Building the Kantorovich potential of five atoms on 9 sites of a square lattice

A finite lattice model has five atoms, at most one per site. The sites are A (1,0), B (1,1), C (2,1), D (3,1), E (0,2), F (1,2), G (2,2), H (3,2), J (2,3):

    A
    B C D
  E F G H
      J

The soft-core pair energy 200/(1 + r⁶/64) is rounded to w = 197, 178, 100, 68, 22, 16, 12 at squared distances r² = 1, 2, 4, 5, 8, 9, 10. The mean occupations are ρ = A 0.35, B 0.7, C 0.75, D 0.45, E 0.35, F 0.7, G 0.8, H 0.45, J 0.45. A plan is a mixture of configurations (lists of occupied sites) with these means, and V is the least mean repulsion of any plan. No quantum state with these occupations has less.

The pair energies are
    B   C   D   E   F   G   H   J
A 197 178  68  68 100  68  22  12
B     197 100 178 197 178  68  68
C         197  68 178 197 178 100
D              12  68 178 197  68
E                 197 100  16  68
F                     197 100 178
G                         197 197
H                             178

Given any potential u on the sites, call a configuration's repulsion minus its sum of u its net energy. If c is the lowest of the 126 net energies, averaging gives V ≥ c + Σ u_i ρ_i. Start from the Hartree potential Σ_{j≠i} w_ij ρ_j, rounded: u = A 466, B 666, C 720, D 555, E 461, F 689, G 726, H 591, J 544. The lowest is ADEFH, with c = 848 − 466 − 555 − 461 − 689 − 591 = −1914, so V ≥ −1914 + 3154.25 = 1240.25.

If every lowest configuration has at most k atoms in a set S, but ρ(S) > k, raising u on S by δ gains δ(ρ(S) − k), until a fuller configuration ties. Each step scans many sets for an S with a large gain. It lists the configurations that are lowest, then one that ties with them soonest and its present net energy.
1. S = BCFGH has ρ = 3.4 but gets 2 from ADEFH. ACEGH has 3 there, at 1092 − 466 − 720 − 461 − 726 − 591 = −1872, so δ = 42. Now u = (466, 708, 762, 555, 461, 731, 768, 633, 544), c = −1998, V ≥ 1299.05.
2. S = CFGJ has ρ = 2.7 but gets at most 2 from ACEGH, ADEFH. BCDFJ has 3 there, at 1351 − 708 − 762 − 555 − 731 − 544 = −1949, so δ = 49. Now u = (466, 708, 811, 555, 461, 780, 817, 633, 593), c = −2096, V ≥ 1333.35.
3. S = BCG has ρ = 2.25 but gets 2 from ACEGH, BCDFJ. BCFGH has 3 there, at 1687 − 708 − 811 − 780 − 817 − 633 = −2062, so δ = 34. Now u = (466, 742, 845, 555, 461, 780, 851, 633, 593), c = −2164, V ≥ 1341.85.
4. S = DG has ρ = 1.25 but gets 1 from ACEGH, BCDFJ, BCFGH. CDEGJ has 2 there, at 1185 − 845 − 555 − 461 − 851 − 593 = −2120, so δ = 44. Now u = (466, 742, 845, 599, 461, 780, 895, 633, 593), c = −2208, V ≥ 1352.85.
5. S = ABDEFG has ρ = 3.35 but gets 3 from ACEGH, BCDFJ, BCFGH, CDEGJ. ADFGJ has 4 there, at 1134 − 466 − 599 − 780 − 895 − 593 = −2199, so δ = 9. Now u = (475, 751, 845, 608, 470, 789, 904, 633, 593), c = −2235, V ≥ 1356.
6. S = ABCDEFG has ρ = 4.1 but gets 4 from ACEGH, ADFGJ, BCDFJ, BCFGH, CDEGJ. CDEFG has 5 there, at 1392 − 845 − 608 − 470 − 789 − 904 = −2224, so δ = 11. Now u = (486, 762, 856, 619, 481, 800, 915, 633, 593), c = −2279, V ≥ 1357.1.
7. S = ABEF has ρ = 2.1 but gets at most 2 from ACEGH, ADFGJ, BCDFJ, BCFGH, CDEFG, CDEGJ. ABFGH has 3 there, at 1324 − 486 − 762 − 800 − 915 − 633 = −2272, so δ = 7. Now u = (493, 769, 856, 619, 488, 807, 915, 633, 593), c = −2293, V ≥ 1357.8.
8. S = BDEGHJ has ρ = 3.2 but gets 3 from ABFGH, ACEGH, ADFGJ, BCDFJ, BCFGH, CDEFG. CDEGJ has 4 there, at 1185 − 856 − 619 − 488 − 915 − 593 = −2286, so δ = 7. Now u = (493, 776, 856, 626, 495, 807, 922, 640, 600), c = −2314, V ≥ 1359.2.
9. S = ABCDG has ρ = 3.05 but gets 3 from ABFGH, ACEGH, ADFGJ, BCDFJ, BCFGH, CDEFG, CDEGJ. BCDFG has 4 there, at 1687 − 776 − 856 − 626 − 807 − 922 = −2300, so δ = 14. Now u = (507, 790, 870, 640, 495, 807, 936, 640, 600), c = −2356, V ≥ 1359.9.
10. S = ABCEFGJ has ρ = 4.1 but gets 4 from ABFGH, ACEGH, ADFGJ, BCDFG, BCDFJ, BCDGJ, BCFGH, CDEFG, CDEGJ. ACEGJ has 5 there, at 1056 − 507 − 870 − 495 − 936 − 600 = −2352, so δ = 4. Now u = (511, 794, 874, 640, 499, 811, 940, 640, 604), c = −2372, V ≥ 1360.3.
11. S = BE has ρ = 1.05 but gets at most 1 from ABFGH, ACEGH, ACEGJ, ADFGJ, BCDFG, BCDFJ, BCDGJ, BCFGH, CDEFG, CDEGJ. BCEGH has 2 there, at 1377 − 794 − 874 − 499 − 940 − 640 = −2370, so δ = 2. Now u = (511, 796, 874, 640, 501, 811, 940, 640, 604), c = −2374, V ≥ 1360.4.

The lowest configurations can now be mixed into ρ, and such a plan attains the bound:
probability | configuration | repulsion | sum of u
0.25 | ABFGH | 197 + 100 + 68 + 22 + 197 + 178 + 68 + 197 + 100 + 197 = 1324 | 3698
0.2 | BCDFJ | 197 + 100 + 197 + 68 + 197 + 178 + 100 + 68 + 68 + 178 = 1351 | 3725
0.15 | BCFGH | 197 + 197 + 178 + 68 + 178 + 197 + 178 + 197 + 100 + 197 = 1687 | 4061
0.1 | ACEGJ | 178 + 68 + 68 + 12 + 68 + 197 + 100 + 100 + 68 + 197 = 1056 | 3430
0.1 | CDEFG | 197 + 68 + 178 + 197 + 12 + 68 + 178 + 197 + 100 + 197 = 1392 | 3766
0.1 | CDEGJ | 197 + 68 + 197 + 100 + 12 + 178 + 68 + 100 + 68 + 197 = 1185 | 3559
0.05 | BCDGJ | 197 + 100 + 178 + 68 + 197 + 197 + 100 + 178 + 68 + 197 = 1480 | 3854
0.05 | BCEGH | 197 + 178 + 178 + 68 + 68 + 197 + 178 + 100 + 16 + 197 = 1377 | 3751
Hence V = 0.25·1324 + 0.2·1351 + 0.15·1687 + 0.1·1056 + 0.1·1392 + 0.1·1185 + 0.05·1480 + 0.05·1377 = 1360.4, which is 216.25 below the mean field, Σ_{i<j} w_ij ρ_i ρ_j ≈ 1576.65. Relative to that 216.25, the gap was 56% initially, 8.6% after step 3, 1.5% after step 6, 0.23% after step 9 and 0.046% after step 10.